H, 2 bohr off the centre of a cavity of radius 10, m = 1: a lower bound from the local energy, built term by term

An electron moves at distance a from a nucleus A of charge 1, fixed on the z axis at z = −1. Its distance from the point B on that axis at z = 1 is b, and a hard wall confines it to b ≤ 10. E is the lowest level with angular momentum 1 about the z axis. In atomic units
  H = −∇²/2 + V, with V = −1/a.
A large variational calculation gives E ≈ −0.117226 (computed). The task is to prove a lower bound without a basis set.

The configurations are |a − b| ≤ 2 ≤ a + b with b ≤ 10. Let c = (a² + b² − 4)/(2ab), the cosine of the angle between the directions to A and B. The lowest state is unique and has no nodes beyond those that its symmetry forces, so it is χ times a function of a and b, where χ = x + iy. As ∇²χ = 0, ∇²(χf) = χΔf, where Δf = ∇²f + 2∇χ·∇f/χ. Then
  |∇a|² = 1, |∇b|² = 1, ∇a·∇b = c, Δa = 4/a, Δb = 4/b.

The local energy of φ = χ exp(−S) is
  W = Hφ/φ = V + ΔS/2 − |∇S|²/2.
For any state ψ of this form, integration by parts gives ⟨ψ|H − W|ψ⟩ = ∫|∇ψ − ψ∇φ/φ|²/2 ≥ 0, so E ≥ inf W (Barta's inequality). Here S must be finite inside the region. It may have cusps, but no kink across a surface, which would add a delta function to W. W is concave in the coefficients of S, so optimizing them is a convex problem with one constraint for each configuration, and only a few constraints are active. Adding a multiple of f to S changes W at the rate Δf/2 − ∇S·∇f. It can raise the best bound by at most its coefficient times the sum of these rates, weighted by the active constraints' Lagrange multipliers. Limits are for ε → 0⁺. Where W diverges, the constraint is that its leading coefficient is not negative, and the rates are those of that coefficient. The rates use the printed coefficients. Multipliers and optimized values are only computed. The multipliers add up to 1, apart from those where W diverges, and negligible ones are left out. “Proved” means that W ≥ the bound, with its denominators cleared, was verified rigorously for all configurations by Bernstein subdivision. Proved bounds are rounded down, and the gaps and their percentages come from the bounds and E as printed.

Start with S = αa + β ln(100 − b²), for which
  W = (2α − 1)/a − α²/2 − 5β/(100 − b²) + 2αβbc/(100 − b²) − 2(β² + β)b²/(100 − b²)².
With β = 0 and α = 0.5, E ≥ −0.125 is proved, which leaves a gap of 0.0078 to the computed E.
W is then constant, so every configuration is active.

Each new term comes from a scan of simple ones, with constants sized from the variational wave function. Every candidate in turn is added, with all the coefficients roughly optimized, and one is picked by how much of the gap it closes, with a penalty for a long Δf. The other candidates shown are sampled afterwards, favouring those that gain, but leaving out any that beat it or nearly tie. Pairs of the candidates shown are tried too, though some may be skipped. A pair is kept only if it looks clearly better than those tried that include the term picked and have no tiny coefficient. The search also tries dropping a term that it added earlier, or changing any constant in it. These tries are reported only when they are adopted.

Round 1. About 45 candidates are tried for a term γf, including these:
  f = b³, Δf = 18b.
  f = a³b², Δf = 10a³ + 18ab² + 12a²bc.
  f = ln(300 − b²), Δf = −10/(300 − b²) − 4b²/(300 − b²)².
  f = ln(100 + a² − b²), Δf = −16/(100 + a² − b²)².
  f = b⁶, Δf = 54b⁴.
  f = ab, Δf = 4a/b + 4b/a + 2c. It makes εW → 4γ at a = 2 + ε, b = ε, so γ ≥ 0.
With all the coefficients optimized again:
  f | best γ | bound
  b³ | −0.00020 | −0.1248
  a³b² | no gain (meaning under about 1% of what is left to gain)
  ln(300 − b²) | 2.4 | −0.1192
  ln(100 + a² − b²) | no gain
  b⁶ | 0.00000015 | −0.1237
  ab | no gain
Keep ln(300 − b²), so that S = αa + β ln(100 − b²) + γ ln(300 − b²).
With γ = 2.5, β = −0.979 and α = 0.5, E ≥ −0.11919 is proved, which leaves a gap of 0.0020.
At the optimum, the active constraints are:
  (1) a = 4.7, b = 2.7 (on the axis, on the side of B): multiplier 0.6591
  (2) a = 9.7, b = 7.7 (on the axis, on the side of B): multiplier 0.26
  (3) a = 0.7, b = 2.7 (on the axis, on the side of A): multiplier 0.08
  (4) a = 6, b = 8 (on the axis, on the side of A): multiplier 0.0009
Constraint (1) lies on a = 2 + b, where
  W = −5β/(100 − b²) − 2βb²/(100 − b²)² + (2α − 1)/(2 + b) − 5γ/(300 − b²) − 2γb²/(300 − b²)² − (α − 2βb/(100 − b²) − 2γb/(300 − b²))²/2.

Round 2. About 40 candidates are tried for a term δf, including these:
  f = (a² − b²)², Δf = 32.
  f = ln(100 + a² − b²).
  f = b²/(2 + a), Δf = 10/(2 + a) − 4b²/(a(2 + a)²) − 4bc/(2 + a)² + 2b²/(2 + a)³.
  f = a², Δf = 10.
  f = b⁶.
With all the coefficients optimized again:
  f | rates at (1), (2), (3), (4) | weighted sum | best δ | bound
  (a² − b²)² | −44, −180, −12, −160 | −77 | −0.000028 | −0.11770
  ln(100 + a² − b²) | −0.018, −0.022, 0.021, 0.041 | −0.016 | no gain
  b²/(2 + a) | 0.25, −0.36, −1.9, −0.60 | −0.081 | −0.00096 | −0.11912
  a² | 0.20, −8.8, 4.3, −4.2 | −1.8 | no gain
  b⁶ | 1000, −20000, 1000, −40000 | −4500 | −0.000000034 | −0.11903
Keep (a² − b²)², so that S = αa + β ln(100 − b²) + γ ln(300 − b²) + δ(a² − b²)².
With δ = −0.00003, γ = 2.5, β = −0.999 and α = 0.50033, E ≥ −0.11771 is proved, which leaves a gap of 0.00048.
At the optimum, the active constraints are:
  (1) a = 4.06, b = 3.27 (on the side of B): multiplier 0.67
  (2) a = 8.38, b = 7.95 (on the side of B): multiplier 0.21
  (3) a = 1.3, b = 3.3 (on the axis, on the side of A): multiplier 0.12
Constraint (3) lies on a = b − 2, where
  W = 4δ(b − 2)² − 8δb(b − 2) + 4δb² − 5β/(100 − b²) − 2βb²/(100 − b²)² − 5γ/(300 − b²) − 2γb²/(300 − b²)² + (2α − 1)/(b − 2) − (α − 16δ(b − 1)(b − 2) + 16δb(b − 1) − 2βb/(100 − b²) − 2γb/(300 − b²))²/2.

Round 3. About 40 candidates are tried for a term ηf, including these:
  f = a/(20 + b²), Δf = 4/(a(20 + b²)) − 10a/(20 + b²)² − 4bc/(20 + b²)² + 8ab²/(20 + b²)³.
  f = a²/(10 + a), Δf = 10/(10 + a) − 8a/(10 + a)² + 2a²/(10 + a)³.
  f = b²/(2 + a)², Δf = 10/(2 + a)² − 8b²/(a(2 + a)³) − 8bc/(2 + a)³ + 6b²/(2 + a)⁴.
  f = b, Δf = 4/b. It makes εW → 2η at a = 2 + ε, b = ε, so η ≥ 0.
  f = a³, Δf = 18a.
With all the coefficients optimized again:
  f | rates at (1), (2), (3) | weighted sum | best η | bound
  a/(20 + b²) | −0.0095, 0.0036, 0.026 | −0.0025 | −0.028 | −0.11766
  a²/(10 + a) | 0.025, −0.35, 0.29 | −0.022 | −0.0045 | −0.11765
  b²/(2 + a)² | 0.030, −0.017, −0.57 | −0.052 | −0.0025 | −0.11761
  b | 0.16, −0.50, 0.091 | 0.013 | no gain
  a³ | 11, −84, 9.1 | −9.2 | −0.000019 | −0.11760
Keep a³, so that S = αa + β ln(100 − b²) + γ ln(300 − b²) + δ(a² − b²)² + ηa³.
With η = −0.00002, δ = −0.000031, γ = 2.45, β = −1 and α = 0.5003, E ≥ −0.11762 is proved, which leaves a gap of 0.00039.
At the optimum, the active constraints are:
  (1) a = 4.34, b = 4.07 (on the side of B): multiplier 0.73
  (2) a = 1.44, b = 3.44 (on the axis, on the side of A): multiplier 0.13
  (3) a = 7.7, b = 7.8 (on the side of A): multiplier 0.1
  (4) a = 6.5, b = 8.5 (on the axis, on the side of A): multiplier 0.04
  (5) a = 8, b = 10 − ε (at the wall, on the axis, on the side of A): ε²W → −β²/2 − β/2, multiplier 0.0019

Round 4. About 35 candidates are tried for a term ζf, including these:
  f = b²/(2 + a)².
  f = a/(100 + b²), Δf = 4/(a(100 + b²)) − 10a/(100 + b²)² − 4bc/(100 + b²)² + 8ab²/(100 + b²)³.
  f = a³b².
  f = ln(5 + a), Δf = 4/(a(5 + a)) − 1/(5 + a)².
  f = ln(100 + a² − b²).
With all the coefficients optimized again:
  f | rates at (1), (2), (3), (4), (5) | weighted sum | best ζ | bound
  b²/(2 + a)² | 0.011, −0.47, −0.016, −0.017, 0 | −0.055 | −0.0027 | −0.11749
  a/(100 + b²) | −0.00126, 0.00713, −0.00119, −0.00143, 0 | −0.00017 | −1.1 | −0.11750
  a³b² | 660, 160, −3800, −5000, 0 | −77 | no gain
  ln(5 + a) | −0.0124, 0.123, −0.0399, −0.0570, 0 | 0.00067 | no gain
  ln(100 + a² − b²) | −0.0077, 0.022, −0.00072, 0.051, 0 | −0.00079 | −0.010 | −0.11760
Keep b²/(2 + a)², so that S = αa + β ln(100 − b²) + γ ln(300 − b²) + δ(a² − b²)² + ηa³ + ζb²/(2 + a)².
With ζ = −0.0027, η = −0.00002, δ = −0.000031, γ = 2.4, β = −0.9925 and α = 0.4989, E ≥ −0.11751 is proved, which leaves a gap of 0.00028.

In all, S = 0.4989a − 0.9925 ln(100 − b²) + 2.4 ln(300 − b²) − 0.000031(a² − b²)² − 0.00002a³ − 0.0027b²/(2 + a)²
gives E ≥ −0.11751. The gap is 3.7% of the first one. Optimized, all the terms give −0.11749, and leaving out one that was added earlier would give:
  without ln(300 − b²): −0.1246
  without (a² − b²)²: −0.11904
  without a³: −0.11761